Temple and Schur bounds for V₂Cr₂ as a square with coupled diagonals

Sites 1, 3 are V⁴⁺ (s = 1/2); sites 2, 4 are Cr³⁺ (s = 3/2). H = Σ J Sᵢ·Sⱼ over 6 bonds (model values, cm⁻¹):
J = 40 on 1–3
J = 30 on 1–2, 3–4
J = 12 on 2–4
J = 10 on 1–4, 2–3
Bound E(S), the lowest energy of total spin S, and find the ground state's spin.

Bounds are rounded outwards (lower ones down, upper ones up), and the terms of Schur's sum are rounded up. Errors and differences come from the printed numbers.

With S(…) summing spins, H is H₀ = 30 S₁·S₂ + 30 S₃·S₄ + 12 S(1,2)·S(3,4) plus V = 28 S₁·S₃ − 2 S₁·S₄ − 2 S₂·S₃. If S(1,2) and S(3,4) have spins a and b, H₀ has Kambe's levels ε = 9 a(a+1) + 9 b(b+1) + 6 S(S+1) − 135. Piece by piece,
  28 S₁·S₃ ≥ −28×(1/2)×(1/2 + 1) = −21
  −2 S₁·S₄ ≥ −2×(1/2)×(3/2) = −1.5
  −2 S₂·S₃ ≥ −2×(3/2)×(1/2) = −1.5
So V ≥ −21 − 1.5 − 1.5 = −24.

By Weyl, a sector's nth level is at least its nth ε − 24; ρ is this bound for n = 2. Its first Kambe state has ⟨H⟩ = η ≥ E, where each bond of V adds J × projection factors × the dot product of the groups it joins. V's squared elements w to other states follow from 6j symbols, and only nonzero ones are listed. Temple gives E ≥ η − Σw/(ρ − η) if η < ρ. The Schur complement gives E ≥ L if L < ρ and Σ w/(ε − 24 − L) ≤ η − L.

S = 1, 4 multiplets: (a, b) = (1, 1) at ε = −87, (1, 2) at −51, (2, 1) at −51, (2, 2) at −15.
  η = −87 + 28×(−1/4)×(−1/4)×(−1) − 2×(−1/4)×(5/4)×(−1) − 2×(5/4)×(−1/4)×(−1) = −90, and ρ = −75.
  To (1, 2) at −51: w = (28 + 2 + 5×2)²×5/256 = 31.25
  To (2, 1) at −51: w = (28 + 5×2 + 2)²×5/256 = 31.25
  To (2, 2) at −15: w = (28 + 2 + 2)²×45/256 = 180
  Temple: E ≥ −90 − 242.5/15 ≥ −106.17.
  Schur: L = −96.12 works, as 31.25/21.12 + 31.25/21.12 + 180/57.12 ≤ 1.48 + 1.48 + 3.152 = 6.112 ≤ 6.12.

S = 0, 2 multiplets: (a, b) = (1, 1) at ε = −99, (2, 2) at −27.
  η = −99 + 28×(−1/4)×(−1/4)×(−2) − 2×(−1/4)×(5/4)×(−2) − 2×(5/4)×(−1/4)×(−2) = −105, and ρ = −51.
  To (2, 2) at −27: w = (28 + 2 + 2)²×15/64 = 240
  Temple: E ≥ −105 − 240/54 ≥ −109.45.
  Schur: L = −109.13 works, as 240/58.13 ≤ 4.129 ≤ 4.13.

Diagonalization certifies −94.186 ≤ E(1) ≤ −94.185. Errors from that upper end, relative to η − E ≈ −90 + 94.185 = 4.185, with Schur and Ritz keeping the lowest Kambe states exactly:
  Weyl: ≥ −111 (402%)
  Temple: ≥ −106.17 (286%)
  1 state: ≥ −96.12 (46%), ≤ −90 (100%)
  3 states: ≥ −95.09 (22%), ≤ −91.40 (67%)
With the true second level, about −46.09, in place of ρ, Temple's formula would give −90 − 242.5/43.91 ≈ −95.52, an error of 32%.

For other spins Weyl gives E(2) ≥ −87 from (1, 1), E(3) ≥ −15 from (1, 2), E(4) ≥ 69 from (2, 2). So S = 0 is lowest, by between −94.186 + 105 = 10.814 and −94.185 + 109.13 = 14.945 cm⁻¹.